Exactly solvable pieces for the SU(6) Heisenberg model on the triangle-decorated square lattice, J = (1, 2/3)

SU(6) spins, each with six colours, sit on the infinite square lattice with an extra site joined to both ends of every bond. Its 2D cell has three sites (A, B1, B2), and A(1,0) is A shifted by (1,0) cells. Each cell's six bonds form two symmetry classes:
class 1, J₁ = 1: A–A(1,0), A–A(0,1) (original bonds, making a connected net)
class 2, J₂ = 2/3: A–B1, A–B1(0,1), A–B2, A–B2(1,0) (making a connected net)
H = Σ J Pᵢⱼ counts each bond once, and Pᵢⱼ swaps two sites' colours. Bound the ground-state energy per site, e.

Decimal bounds are rounded outwards (lower ones down, upper ones up). Gaps and percentages come from the printed numbers.

Let pₖ be the mean of ⟨P⟩ over class k. The classes have 2/3 and 4/3 bonds per site, so e = (2/3)p₁ + (8/9)p₂. An operator inequality on a small piece, averaged over its symmetry copies, constrains p₁ and p₂ in any state. Minimizing e under such constraints gives a lower bound. A piece's sites are numbered as listed. The sum C of all swaps within a set equals Σ (column − row) over the boxes of its Young diagram, which has at most six rows, and subsets' diagrams combine by the Littlewood–Richardson rule. Diagrams are given by row lengths, in the order of the C terms.

Single bonds allow −1 ≤ p₁, p₂ ≤ 1, so e ≥ −14/9, with the optimum p = (−1, −1).

Stars.
(a) On the eight-arm star {A, B1, B2, A(1,0), A(−1,0), A(0,1), A(0,−1), B1(0,1), B2(1,0)}, P₁₂+P₁₃+P₁₄+P₁₅+P₁₆+P₁₇+P₁₈+P₁₉ = C(1…9) − C(2…9) has minimum −5, at [2³,1³] [2³,1,1] (C = −15, −10), [3,2,1⁴] [3,2,1³] (C = −12, −7) and [4,1⁵] [4,1⁴] (C = −9, −4), and next −4. Its bonds 1–4, 1–5, 1–6, 1–7 (class 1) and 1–2, 1–3, 1–8, 1–9 (class 2) give 4p₁ + 4p₂ ≥ −5, which the last optimum's −8 violates.
By p₂ ≥ −1 and (a), e = (2/9)p₂ + (1/6)(4p₁ + 4p₂) ≥ −2/9 − 5/6 = −19/18, now at p = (−1/4, −1).

Simplices gain nothing, as p = (−1/4, −1) still satisfies the one inequality kept for these pieces: p₁ + 2p₂ ≥ −3, from equal weights on the triangle {A, B1, A(0,−1)}.

Complete multipartite pieces gain nothing, as p = (−1/4, −1) still satisfies the one inequality kept for these pieces: 4p₁ ≥ −4, from equal weights on the square {A, A(1,1), A(1,0), A(0,1)} (opposite corners first).

Pieces with weighted inner bonds.
(b) On the triangle {B1, A, A(0,−1)}, 2(P₁₂+P₁₃) − P₂₃ = 2C(1…3) − 3C(2,3) has minimum −3, at [1³] [1,1] (C = −3, −1) and [2,1] [2] (C = 0, 1), and next 3, for example at [2,1] [1,1] (C = 0, −1). Its bonds 2–3 (class 1) and 1–2, 1–3 (class 2), counted with their weights, give −p₁ + 4p₂ ≥ −3, which the last optimum's −15/4 violates.
By (a) and (b), e = (8/45)(4p₁ + 4p₂) + (2/45)(−p₁ + 4p₂) ≥ −8/9 − 2/15 = −46/45, now at p = (−2/5, −17/20).

Trial states give upper bounds.
A group of n sites, antisymmetrized in n colours, has P = −1 inside. Between groups of n and m sites with s colours in common, ⟨P⟩ = s/(nm).
Colour {A, B1, A(0,1), A(0,−1), B1(0,1)} with 1,2,3,4,5, {B2, A(−1,0), B1(−1,0), B2(−1,0), B1(−1,1)} with 1,2,3,4,6, {B2(0,1)} with 6 and {B2(0,3)} with 6, and repeat by (2,0) and (1,−2). Then p₁ = (2 × (−1) + 4 × 4/25 + 2 × 1/5)/8 = −3/25 and p₂ = (8 × (−1) + 4 × 0 + 4 × 4/25)/16 = −23/50, so e ≤ −22/45 < −0.4888.
Colour {A, B1, B2, A(−1,0), B1(−1,0), B2(−1,0)} with 1,2,3,4,5,6, and repeat by (1,1) and (1,−1). Then p₁ = (−1 + 3 × 1/6)/4 = −1/8 and p₂ = (5 × (−1) + 3 × 1/6)/8 = −9/16, so e ≤ −7/12 < −0.5833.
Random colours have e = 7/27, and the second state gains 91/108 on that.

Each row keeps the pieces above it, except in the last column. Gaps run from the exact fractions above to the −7/12 of the second state, relative to that gain.
pieces added | inequalities kept for these pieces (the strongest for each left side) | e ≥ | gap | e ≥ from these and single bonds
single bonds | 4 | −1.5556 | 115% | −1.5556
stars | 7 | −1.0556 | 56% | −1.0556
simplices | 1 | −1.0556 | 56% | −1.5556
complete multipartite pieces | 1 | −1.0556 | 56% | −1.5556
pieces with weighted inner bonds | 14 | −1.0223 | 52% | −1.5556
Of the inequalities kept in all rows together, 19 aren't printed above, as no bound in the table needs them.

So −1.0223 ≤ e ≤ −0.5833. The second state leaves slack 9/4 in (a) and 7/8 in (b). Multiplied by 8/45 and 2/45, that is 91% and 9% of the gap of 79/180. With e ≤ −7/12, single bonds and the lettered inequalities force p₁ ≤ 0.094; −0.850 ≤ p₂ ≤ 0.094.

Varying J₂ alone needs no new inequality. The bound is then a broken line:
J₂ | optimal p | e ≥
0 to 1/2 | (−1, −1/4) | −2/3 − (1/3)J₂
1/2 to 2 | (−2/5, −17/20) | −4/15 − (17/15)J₂